Three-spin clusters in a Heisenberg magnet on a graph of eight sites and twelve bonds

Site i has spin sᵢ and spin vector Sᵢ (ħ = 1). Enclose the lowest eigenvalue E₀ of
  (a) H = S₁·S₂ + 4S₁·S₃ + S₂·S₄ + S₂·S₅ + 3S₃·S₆ + S₃·S₇ + S₃·S₈ + 4S₄·S₈ + 4S₅·S₇ + 3S₆·S₇ + 3S₆·S₈ + S₇·S₈, with all spins 1/2
  (b) H = 2S₁·S₂ + 2S₁·S₃ + 2S₂·S₄ + 2S₂·S₅ + S₃·S₆ + S₃·S₇ + S₃·S₈ + 2S₄·S₈ + 2S₅·S₇ + S₆·S₇ + S₆·S₈ + S₇·S₈, with all spins 1/2

Bounds are rounded outwards (lower ones down, upper ones up). Percentages come from the rounded numbers as printed.

(a) Giving each term its own lowest eigenvalue, E₀ ≥ −81/4. On the doublets of three spins ½, the swaps 2Sᵢ·Sⱼ + ½ act as reflections in mirrors 60° apart. So a cluster with couplings u, v, w has the levels −(u + v + w)/4 ± R/2, with R² = u² + v² + w² − uv − uw − vw, and a quartet at (u + v + w)/4. Split H into these parts:
  S₁·S₂ + 2S₁·S₃ has R² = 1 + 4 − 2 = 3, minimum −3/4 − √3/2
  2S₁·S₃ + S₃·S₆ has R² = 4 + 1 − 2 = 3, minimum −3/4 − √3/2
  S₂·S₄ + 2S₄·S₈ has R² = 3, minimum −3/4 − √3/2
  S₂·S₅ + 2S₅·S₇ has R² = 3, minimum −3/4 − √3/2
  S₃·S₆ + S₃·S₇ + S₆·S₇ has R² = 1 + 1 + 1 − 1 − 1 − 1 = 0, minimum −3/4
  S₃·S₆ + S₃·S₈ + S₆·S₈ has R² = 0, minimum −3/4
  2S₄·S₈ + S₆·S₈ has R² = 3, minimum −3/4 − √3/2
  2S₅·S₇ + S₆·S₇ has R² = 3, minimum −3/4 − √3/2
  S₆·S₇ + S₆·S₈ + S₇·S₈ has R² = 0, minimum −3/4
The shared terms add up: 2 + 2 = 4 for S₁·S₃, S₄·S₈, S₅·S₇; 1 + 1 + 1 = 3 for S₃·S₆, S₆·S₇, S₆·S₈. So E₀ ≥ −27/4 − 3√3 ≥ −11.9462.

For an upper bound, take 3a + 3b + 3c + 2d, where a = (1,2)(3,6)(4,8)(5,7), b = (1,3)(2,4)(5,7)(6,8), c = (1,3)(2,5)(4,8)(6,7), d = (1,3)(2,6)(4,8)(5,7) are products of singlets (↑↓ − ↓↑)/√2. Between two of them, Sᵢ·Sⱼ is −3/4 or 3/4 times the overlap if their bonds link i to j in an odd or even number of steps, and otherwise 0. So
  ⟨a|H|a⟩ = (3/4)(−1 − 3 − 4 − 4) = −9
  ⟨a|b⟩ = 1/4, ⟨a|H|b⟩ = (3/16)(−1 − 4 − 1 − 3 + 1 − 4 − 4 − 3) = −57/16
  ⟨a|c⟩ = 1/4, ⟨a|H|c⟩ = (3/16)(−1 − 4 − 1 − 3 + 1 − 4 − 4 − 3) = −57/16
  ⟨a|d⟩ = 1/2, ⟨a|H|d⟩ = (3/8)(−1 − 4 − 3 − 4 − 4) = −6
  ⟨b|H|b⟩ = (3/4)(−4 − 1 − 4 − 3) = −9
  ⟨b|c⟩ = 1/4, ⟨b|H|c⟩ = (3/16)(−4 − 1 − 1 − 4 − 4 − 3 − 3 + 1) = −57/16
  ⟨b|d⟩ = 1/2, ⟨b|H|d⟩ = (3/8)(−4 − 1 − 4 − 4 − 3) = −6
  ⟨c|H|c⟩ = (3/4)(−4 − 1 − 4 − 3) = −9
  ⟨c|d⟩ = 1/2, ⟨c|H|d⟩ = (3/8)(−4 − 1 − 4 − 4 − 3) = −6
  ⟨d|H|d⟩ = (3/4)(−4 − 4 − 4) = −9
and ⟨H⟩ = [9·(−9) + 18·(−57/16) + 18·(−57/16) + 12·(−6) + 9·(−9) + 18·(−57/16) + 12·(−6) + 9·(−9) + 12·(−6) + 4·(−9)]/[9 + 18·(1/4) + 18·(1/4) + 12·(1/2) + 9 + 18·(1/4) + 12·(1/2) + 9 + 12·(1/2) + 4] = −10.998.

Hence −11.9462 ≤ E₀ ≤ −10.998, a gap of 8.6% of the trial energy's depth below the spectrum's mean (at 0). Numerically (uncertified) E₀ ≈ −11.0288, so the lower bound has 97% of the slack.

(b) Term by term, E₀ ≥ −27/2. Split H into these parts:
  2S₁·S₂ + 2S₁·S₃ has R² = 4 + 4 − 4 = 4, minimum −2
  2S₂·S₄ + 2S₄·S₈ has R² = 4, minimum −2
  2S₂·S₅ + 2S₅·S₇ has R² = 4, minimum −2
  (1/2)S₃·S₆ + (1/2)S₃·S₇ + (1/2)S₆·S₇ has R² = 1/4 + 1/4 + 1/4 − 1/4 − 1/4 − 1/4 = 0, minimum −3/8
  (1/2)S₃·S₆ + (1/2)S₃·S₈ + (1/2)S₆·S₈ has R² = 0, minimum −3/8
  (1/2)S₃·S₇ + (1/2)S₃·S₈ + (1/2)S₇·S₈ has R² = 0, minimum −3/8
  (1/2)S₆·S₇ + (1/2)S₆·S₈ + (1/2)S₇·S₈ has R² = 0, minimum −3/8
Here 1/2 + 1/2 = 1 for S₃·S₆, S₃·S₇, S₆·S₇, S₃·S₈, S₆·S₈, S₇·S₈. So E₀ ≥ −15/2 = −7.5.

For an upper bound, take a + b + c, where a = (1,2)(3,6)(4,8)(5,7), b = (1,3)(2,4)(5,7)(6,8), c = (1,3)(2,5)(4,8)(6,7). So
  ⟨a|H|a⟩ = (3/4)(−2 − 1 − 2 − 2) = −21/4
  ⟨a|b⟩ = 1/4, ⟨a|H|b⟩ = (3/16)(−2 − 2 − 2 − 1 + 1 − 2 − 2 − 1) = −33/16
  ⟨a|c⟩ = 1/4, ⟨a|H|c⟩ = (3/16)(−2 − 2 − 2 − 1 + 1 − 2 − 2 − 1) = −33/16
  ⟨b|H|b⟩ = (3/4)(−2 − 2 − 2 − 1) = −21/4
  ⟨b|c⟩ = 1/4, ⟨b|H|c⟩ = (3/16)(−2 − 2 − 2 − 2 − 2 − 1 − 1 + 1) = −33/16
  ⟨c|H|c⟩ = (3/4)(−2 − 2 − 2 − 1) = −21/4
and ⟨H⟩ = [−21/4 + 2·(−33/16) + 2·(−33/16) − 21/4 + 2·(−33/16) − 21/4]/[1 + 2·(1/4) + 2·(1/4) + 1 + 2·(1/4) + 1] = −25/4 = −6.25.

Hence −7.5 ≤ E₀ ≤ −6.25, a gap of 20% of the trial energy's depth below the spectrum's mean (at 0). Numerically E₀ ≈ −6.3401, so the lower bound has 93% of the slack.